Density-matrix bounds for triplet CCO as C1–C2–O bends, (8e, 7o)

The model geometry, chosen for the triplet, is linear, with these bond lengths in Å: C1–C2 1.36; C2–O 1.16. From there the angle C1–C2–O is set to θ = 90°, 105°, 120°, 135°, 150°, 165° and 180°. At each point H is the Coulomb Hamiltonian of 8 electrons in the 7 natural orbitals of a ³A″ CASSCF/cc-pVDZ solution, with 6 inner orbitals (6 a′) kept full. This finite model is defined by its integrals in double precision, and its lower bounds say nothing about the continuum.

Orbitals at 165° (Cs labels; main atomic weights):
1 (a′): on C1; C1 2s 70%, C1 2p 26%
2 (a″): π(C2–O); O 2p 65%, C2 2p 32%
3 (a′): in-plane π(C2–O); O 2p 65%, C2 2p 31%
4 (a′): mixed; C1 2p 65%, O 2p 18%
5 (a″): mixed π; C1 2p 65%, O 2p 18%
6 (a′): in-plane π*(C1–C2, C2–O); C2 2p 47%, C1 2p 29%
7 (a″): π*(C1–C2, C2–O); C2 2p 49%, C1 2p 29%

E(θ) is H's lowest triplet eigenvalue, in millihartree (mEh) from −150.458 hartree. The correlation energy will mean its depth below Φ, the high-spin determinant of these orbitals with most weight in that state. How do the lower bounds hold up along this path, and what do they prove about its shape?

Energy bounds are rounded outwards (lower ones down, upper ones up). The gaps and percentages that follow come from the printed numbers.

⟨H⟩ is linear in the one- and two-electron density matrices (the moments), so its minimum under conditions that every state obeys is a lower bound, here certified in interval arithmetic. The minimizing moments are called the optimum. With annihilators a, occupations n = a†a and their total N, ⟨B†B⟩ ≥ 0 for any linear combination B of monomials aa (D), a†a† (Q) or a†a (G). For aaa (T1) or a†aa (T2), the three-electron terms cancel in ⟨B†B + BB†⟩ ≥ 0. With S_z = S = 1, the sum rules are ⟨X(N↑ − 5)⟩ = ⟨X(N↓ − 3)⟩ = ⟨XS₊⟩ = 0 for X = 1 or a†a.

Full CI gives the trial state Ψ (³A″), which is numerically exact, so the gaps below are the lower bounds' own slack.
θ | natural occupations | weight of Φ | correlation energy | E ≤
90° | 1.98 1.95 1.95 1.01 1.00 0.06 0.05 | 0.93 | 87.6 | 16.038
105° | 1.96 1.95 1.94 1.02 1.00 0.07 0.06 | 0.91 | 82.9 | 2.215
120° | 1.95 1.94 1.91 1.01 1.00 0.12 0.07 | 0.88 | 111 | −35.276
135° | 1.96 1.94 1.94 1.01 1.00 0.09 0.06 | 0.90 | 103 | −63.111
150° | 1.98 1.95 1.95 1.01 1.00 0.06 0.05 | 0.93 | 93.7 | −79.052
165° | 1.99 1.95 1.95 1.01 1.01 0.05 0.05 | 0.94 | 88.8 | −88.310
180° | 1.99 1.95 1.95 1.01 1.01 0.04 0.04 | 0.94 | 87.5 | −91.366

Lower bounds, with each gap as a share of the correlation energy:
θ | DQ | DQG | DQG+T1 | DQG+T1+T2
90° | −396 (470%) | 4.57 (13%) | 11.24 (5.5%) | 15.243 (0.91%)
105° | −481 (583%) | −10.34 (15%) | −3.05 (6.4%) | 1.484 (0.88%)
120° | −522 (438%) | −49.23 (13%) | −41.68 (5.8%) | −36.308 (0.93%)
135° | −547 (470%) | −76.14 (13%) | −69.10 (5.8%) | −64.010 (0.87%)
150° | −554 (507%) | −89.06 (11%) | −84.04 (5.3%) | −79.843 (0.84%)
165° | −520 (486%) | −95.24 (7.8%) | −92.04 (4.2%) | −88.901 (0.67%)
180° | −506 (474%) | −97.40 (6.9%) | −94.76 (3.9%) | −91.896 (0.61%)
mean seconds | 0.4 | 0.6 | 1.2 | 8.3

Next is the DQG optimum, uncertified. An eigenvalue is the least value of a condition's mean square over B with coefficients of norm 1 (– if above −10⁻⁵).
θ | DQG gap | largest difference from Ψ's occupations | T1 eigenvalue | T2 eigenvalue | gap closed by T1
90° | 11.468 | 0.025 | −0.014 | −0.020 | 58%
105° | 12.555 | 0.038 | −0.017 | −0.030 | 58%
120° | 13.954 | 0.027 | −0.021 | −0.030 | 54%
135° | 13.029 | 0.024 | −0.018 | −0.026 | 54%
150° | 10.008 | 0.019 | −0.011 | −0.016 | 50%
165° | 6.93 | 0.0089 | −0.0058 | −0.0095 | 46%
180° | 6.034 | 0.0084 | −0.0042 | −0.0082 | 44%

At 90°, Ψ has the leading weights |2221100⟩ 0.926, |2211011⟩ 0.0074, |2201120⟩ 0.0073 (digits are occupations of that point's natural orbitals, in order). The DQG optimum violates T1, for example on orbitals 2 [π(C2–O)], 5 [mixed π] and 7 [π*(C1–C2, C2–O)]. For B = a₇↓a₅↓a₂↓ (braces are anticommutators), {B†, B} = n₂↓n₅↓n₇↓ + (1−n₂↓)(1−n₅↓)(1−n₇↓) = 1 − n₂↓ − n₅↓ − n₇↓ + n₂↓n₅↓ + n₂↓n₇↓ + n₅↓n₇↓ has the mean 0.001 in Ψ, but −0.003 in that optimum. Alone, this inequality, the better of two tried, gives E ≥ 4.68, closing 1.0% of the gap.

At 120°, where the DQG gap is largest in mEh, Ψ has the leading weights |2221100⟩ 0.877, |2201120⟩ 0.018, |2211110⟩ 0.012. The DQG optimum violates T1, for example on orbitals 2 [π(C2–O)], 5 [mixed π] and 7 [π*(C1–C2, C2–O)]. For B = a₇↓a₅↓a₂↓, {B†, B} = n₂↓n₅↓n₇↓ + (1−n₂↓)(1−n₅↓)(1−n₇↓) = 1 − n₂↓ − n₅↓ − n₇↓ + n₂↓n₅↓ + n₂↓n₇↓ + n₅↓n₇↓ has the mean 0.001 in Ψ, but −0.007 in that optimum. Alone, this inequality gives E ≥ −48.97, closing 1.9% of the gap.

That optimum also violates T2, for example on orbitals 1 [in-plane π(C2–O)], 3 [nonbonding], 4 [mixed] and 6 [in-plane π*(C1–C2, C2–O)]. Take B₁ = a†₆↑a₃↓a₁↓, B₂ = a†₄↑a₄↓a₁↓ and B₃ = a†₄↑a₆↓a₁↓.
rounded mean of | Ψ | DQG
{B₁†, B₁} = n₁↓n₃↓(1−n₆↑) + (1−n₁↓)(1−n₃↓)n₆↑ = n₆↑ + n₁↓n₃↓ − n₁↓n₆↑ − n₃↓n₆↑ | 0.8952 | 0.8964
{B₂†, B₂} = n₁↓(1−n₄↑)n₄↓ + (1−n₁↓)n₄↑(1−n₄↓) | 0.0234 | 0.0213
{B₃†, B₃} = n₁↓(1−n₄↑)n₆↓ + (1−n₁↓)n₄↑(1−n₆↓) | 0.0245 | 0.0198
{B₁†, B₂} = −[n₁↓ + (1−n₁↓)]a†₃↓a†₄↑a₆↑a₄↓ = −a†₃↓a†₄↑a₆↑a₄↓ | 0.0921 | 0.0999
{B₁†, B₃} = [n₁↓ + (1−n₁↓)]a†₃↓a†₄↑a₆↓a₆↑ = a†₃↓a†₄↑a₆↓a₆↑ | 0.0818 | 0.0858
{B₂†, B₃} = [n₁↓(1−n₄↑) − (1−n₁↓)n₄↑]a†₄↓a₆↓ = (n₁↓ − n₄↑)a†₄↓a₆↓ | −0.0016 | −0.0055
For B = B₁ − 4B₂ − 4B₃, the last column gives ⟨B†B + BB†⟩ = 0.8964 + 16×0.0213 + 16×0.0198 − 8×0.0999 − 8×0.0858 − 32×0.0055 = −0.1076, against 0.2192 in Ψ. Alone, this 3×3 block gives E ≥ −49.18, closing 0.4% of the gap.

At 165°, Ψ has the leading weights |2221100⟩ 0.936, |2111111⟩ 0.0089, |2201120⟩ 0.0059. The DQG optimum violates T1, for example on orbitals 1 [on C1], 2 [π(C2–O)], 3 [in-plane π(C2–O)], 4 [mixed] and 5 [mixed π]. Take B₁ = a₃↓a₂↓a₁↓ and B₂ = a₅↓a₄↓a₁↓.
rounded mean of | Ψ | DQG
{B₁†, B₁} = n₁↓n₂↓n₃↓ + (1−n₁↓)(1−n₂↓)(1−n₃↓) = 1 − n₁↓ − n₂↓ − n₃↓ + n₁↓n₂↓ + n₁↓n₃↓ + n₂↓n₃↓ | 0.9436 | 0.9404
{B₂†, B₂} = n₁↓n₄↓n₅↓ + (1−n₁↓)(1−n₄↓)(1−n₅↓) | 0.0054 | 0.0052
{B₁†, B₂} = [n₁↓ + (1−n₁↓)]a†₂↓a†₃↓a₅↓a₄↓ = a†₂↓a†₃↓a₅↓a₄↓ | 0.0540 | 0.0824
In the last column the cross term's size exceeds the Cauchy–Schwarz limit √(0.9404×0.0052) = 0.0699. For B = B₁ − 9B₂, ⟨B†B + BB†⟩ = 0.9404 + 81×0.0052 − 18×0.0824 = −0.1216, against 0.4090 in Ψ. Alone, this 2×2 block gives E ≥ −95.20, closing 0.6% of the gap.

That optimum also violates T2, for example on orbitals 2 [π(C2–O)], 3 [in-plane π(C2–O)], 4 [mixed], 5 [mixed π] and 6 [in-plane π*(C1–C2, C2–O)]. Take B₁ = a†₂↓a₆↓a₄↓ and B₂ = a†₅↓a₆↓a₃↓.
rounded mean of | Ψ | DQG
{B₁†, B₁} = (1−n₂↓)n₄↓n₆↓ + n₂↓(1−n₄↓)(1−n₆↓) = n₂↓ − n₂↓n₄↓ − n₂↓n₆↓ + n₄↓n₆↓ | 0.9467 | 0.9390
{B₂†, B₂} = n₃↓(1−n₅↓)n₆↓ + (1−n₃↓)n₅↓(1−n₆↓) | 0.0053 | 0.0060
{B₁†, B₂} = [n₆↓ + (1−n₆↓)]a†₄↓a†₅↓a₃↓a₂↓ = a†₄↓a†₅↓a₃↓a₂↓ | 0.0540 | 0.0824
In the last column the cross term's size exceeds the Cauchy–Schwarz limit √(0.9390×0.0060) = 0.0751. For B = B₁ − 10B₂, ⟨B†B + BB†⟩ = 0.9390 + 100×0.0060 − 20×0.0824 = −0.1090, against 0.3967 in Ψ. Alone, this 2×2 block gains next to nothing.

One point's lower bound and another's upper bound enclose E(90°) − E(180°), which the trial energies put at 107.404.
conditions | at least | at most | width over that
DQG | 4.57 − (−91.366) = 95.936 | 16.038 − (−97.40) = 113.438 | 16%
DQG+T1 | 11.24 − (−91.366) = 102.606 | 16.038 − (−94.76) = 110.798 | 7.6%
DQG+T1+T2 | 15.243 − (−91.366) = 106.609 | 16.038 − (−91.896) = 107.934 | 1.2%
DQG+T1+T2 proves that 180° is the lowest of these points in this orbital space, whereas DQG+T1 cannot rule out 165°.